When does the tail 1/r⁴ − 1/r⁶ outside a hard core first bind in the d wave? Pointwise and averaged bounds

Take H = −∇² − g v(r) (ħ = 1, mass ½) in the continuum in three dimensions, with v(r) = 1/r⁴ − 1/r⁶ outside a hard core at r = 1, where the wavefunction vanishes. Bound states with ℓ = 2 appear at g = g₁, g₂, …. Write the radial function at zero energy as f/r³, and bound g₁ by iterating from f₀ = 1 − 1/r². Compare the start 1 − 1/r⁴, and the case of ℓ = 3.

Bounds are rounded outwards (lower ones down, upper ones up), and Temple's parameter ρ is rounded down. Errors and gaps come from the printed numbers.

Let h = Gf be the bounded solution of −h″ + 4h′/r = v f with h(1) = 0. G has a positive kernel and eigenvalues 1/gⱼ, so g₁ lies between the extremes of f/Gf for any positive f (Collatz–Wielandt). Put fₙ₊₁ = Gfₙ.

v f₀ = 1/r⁴ − 2/r⁶ + 1/r⁸
f₁ = 43/1386 − 1/(14r²) + 1/(18r⁴) − 1/(66r⁶)
f₀/f₁ has its minimum 1/(43/1386) = 1386/43 ≈ 32.233 at r = ∞, and has its maximum, from the slopes, 2/(8/693) = 693/4 = 173.25 at r = 1. Indeed f₀ − (1386/43)f₁ = 7z²(1 − z²)(8 − 3z²)/43 ≥ 0, with z = 1/r.
v f₁ = 43/(1386r⁴) − 71/(693r⁶) + 8/(63r⁸) − 7/(99r¹⁰) + 1/(66r¹²)
f₂ = 7381/10319400 − 43/(19404r²) + 71/(24948r⁴) − 4/(2079r⁶) + 7/(10296r⁸) − 1/(9900r¹⁰)
f₁/f₂ has its minimum (43/1386)/(7381/10319400) = 3521700/81191 ≈ 43.375 at r = ∞, and has its maximum, from the slopes, (8/693)/(464/2837835) = 4095/58 ≈ 70.603 at r = 1. Then f₃ and f₄ are found in the same way, but not written out.

G is symmetric, so aᵢ₊ⱼ = ∫₁^∞ v fᵢ fⱼ dr/r⁴ depends only on i + j, and each aₖ/aₖ₊₁ is a Rayleigh quotient above g₁.
a₀ = 1/7 − 1/3 + 3/11 − 1/13 = 16/3003 ≈ 0.005328005
a₁ = 43/9702 − 185/12474 + 53/2541 − 137/9009 + 17/2970 − 1/1122 = 44992/530675145 ≈ 0.00008478257, a₀/a₁ = 176715/2812 ≈ 62.84317
a₂ = 71168/48862934505 ≈ 1.456482×10⁻⁶, a₁/a₂ = 841491/14456 ≈ 58.21050
a₃ ≈ 2.56834854×10⁻⁸, a₂/a₃ ≈ 56.70890
a₄ ≈ 4.57377625×10⁻¹⁰, a₃/a₄ ≈ 56.15379

Temple's inequality needs a number ρ ≤ g₂. Here Tr G = ∫₁^∞ r v (1 − 1/r⁵) dr/5 = 11/252 ≈ 0.043651, so g₁ ≤ a₁/a₂ ≤ 58.22 gives g₂ ≥ 1/(11/252 − 1/58.22) ≥ 37.7, which is no use, being below g₁. Likewise Tr G² = 929/2270268 ≈ 0.00040920 gives g₂ ≥ 93.5. With ρ = 93.5, g₁ ≥ (ρaₖ₊₁ − aₖ)/(ρaₖ₊₂ − aₖ₊₁) if the numerator is positive, and k = 0 gives about 0.00259916/0.0000513985. The row for fₙ gives the extremes of fₙ₋₁/fₙ, and then Temple's lower and Rayleigh's upper bound from the unrounded moments up to a₂ₙ, each pair with its relative gap.

iterate | least ratio | greatest | gap/g₁ | Temple | Rayleigh | gap/g₁
f₁ | 32.2 | 174 | 254% | 50.5 | 58.3 | 14%
f₂ | 43.3 | 70.7 | 49% | 55.31 | 56.16 | 1.5%
f₃ | 49.6 | 60.3 | 19% | 55.717 | 55.849 | 0.24%
f₄ | 52.9 | 57.4 | 8.1% | 55.774 | 55.797 | 0.041%

A validated node count gives 55.7863 < g₁ < 55.7864, and g₂ ≈ 133.5. Measured from the middle of that interval, the last step divided the least ratio's error by 2.1 and Rayleigh's by 5.9. Knowing g₂ ≥ 133 would raise Temple's bound at f₂ to 55.748, and cut its error from 0.85% to 0.069%.

Starting instead from f₀ = 1 − 1/r⁴:
v f₀ = 1/r⁴ − 1/r⁶ − 1/r⁸ + 1/r¹⁰
f₁ = 2747/72072 − 1/(14r²) + 1/(36r⁴) + 1/(66r⁶) − 1/(104r⁸)
f₀/f₁ has its minimum 1/(2747/72072) = 72072/2747 ≈ 26.237 at r = ∞, and has its maximum, from the slopes, 4/(160/9009) = 9009/40 = 225.225 at r = 1. Indeed f₀ − (72072/2747)f₁ = 3z²(1 − z²)(1716 + 133z² − 231z⁴)/2747 ≥ 0, with z = 1/r. Then f₂ is found in the same way, but not written out.
a₀ = 1/7 − 1/9 − 2/11 + 2/13 + 1/15 − 1/17 = 8896/765765 ≈ 0.01161714
a₁ ≈ 0.000171517208, a₀/a₁ = 23792769/351280 ≈ 67.73164
a₂ ≈ 2.86980281×10⁻⁶, a₁/a₂ = 159063975/2661437 ≈ 59.76620
So a₁/a₂ gives g₁ ≤ 59.8, an error of 7.2% instead of 4.5%, and f₁/f₂ lies between 40.4 and 75.5, a gap of 63% instead of 49%.

For ℓ = 3, the radial function is f/r⁴, −h″ + 6h′/r = v f with h(1) = 0, and aᵢ₊ⱼ = ∫₁^∞ v fᵢ fⱼ dr/r⁶. From f₀ = 1 − 1/r²:
v f₀ = 1/r⁴ − 2/r⁶ + 1/r⁸
f₁ = 59/2574 − 1/(18r²) + 1/(22r⁴) − 1/(78r⁶)
f₀/f₁ has its minimum 1/(59/2574) = 2574/59 ≈ 43.627 at r = ∞, and has its maximum, from the slopes, 2/(8/1287) = 1287/4 = 321.75 at r = 1. Indeed f₀ − (2574/59)f₁ = 3z²(1 − z²)(28 − 11z²)/59 ≥ 0, with z = 1/r.
v f₁ = 59/(2574r⁴) − 101/(1287r⁶) + 10/(99r⁸) − 25/(429r¹⁰) + 1/(78r¹²)
f₂ = 32459/86640840 − 59/(46332r²) + 101/(56628r⁴) − 5/(3861r⁶) + 5/(10296r⁸) − 1/(13260r¹⁰)
f₁/f₂ has its minimum (59/2574)/(32459/86640840) = 1985940/32459 ≈ 61.183 at r = ∞, and has its maximum, from the slopes, (8/1287)/(112/2166021) = 1683/14 ≈ 120.21 at r = 1.
a₀ = 1/9 − 3/11 + 3/13 − 1/15 = 16/6435 ≈ 0.002486402
a₁ = 59/23166 − 29/3146 + 7/507 − 41/3861 + 61/14586 − 1/1482 = 12736/535007187 ≈ 0.00002380529, a₀/a₁ = 415701/3980 ≈ 104.4475
a₂ ≈ 2.5237713×10⁻⁷, a₁/a₂ = 15859305/168136 ≈ 94.32427
a₃ ≈ 2.7823691×10⁻⁹, a₂/a₃ ≈ 90.70584
a₄ ≈ 3.1189674×10⁻¹¹, a₃/a₄ ≈ 89.20802
Tr G³ ≈ 1.6864×10⁻⁶ and g₁ ≤ a₁/a₂ ≤ 94.33 allow ρ = 126. Temple's quotient at f₂ is about (9.82014×10⁻⁸)/(1.14753×10⁻⁹), so the moments give 85.5 ≤ g₁ ≤ 89.3, while f₁/f₂ lies between 61.1 and 120.3. These gaps are 4.3% and 67% of the node count's g₁ ≈ 87.96.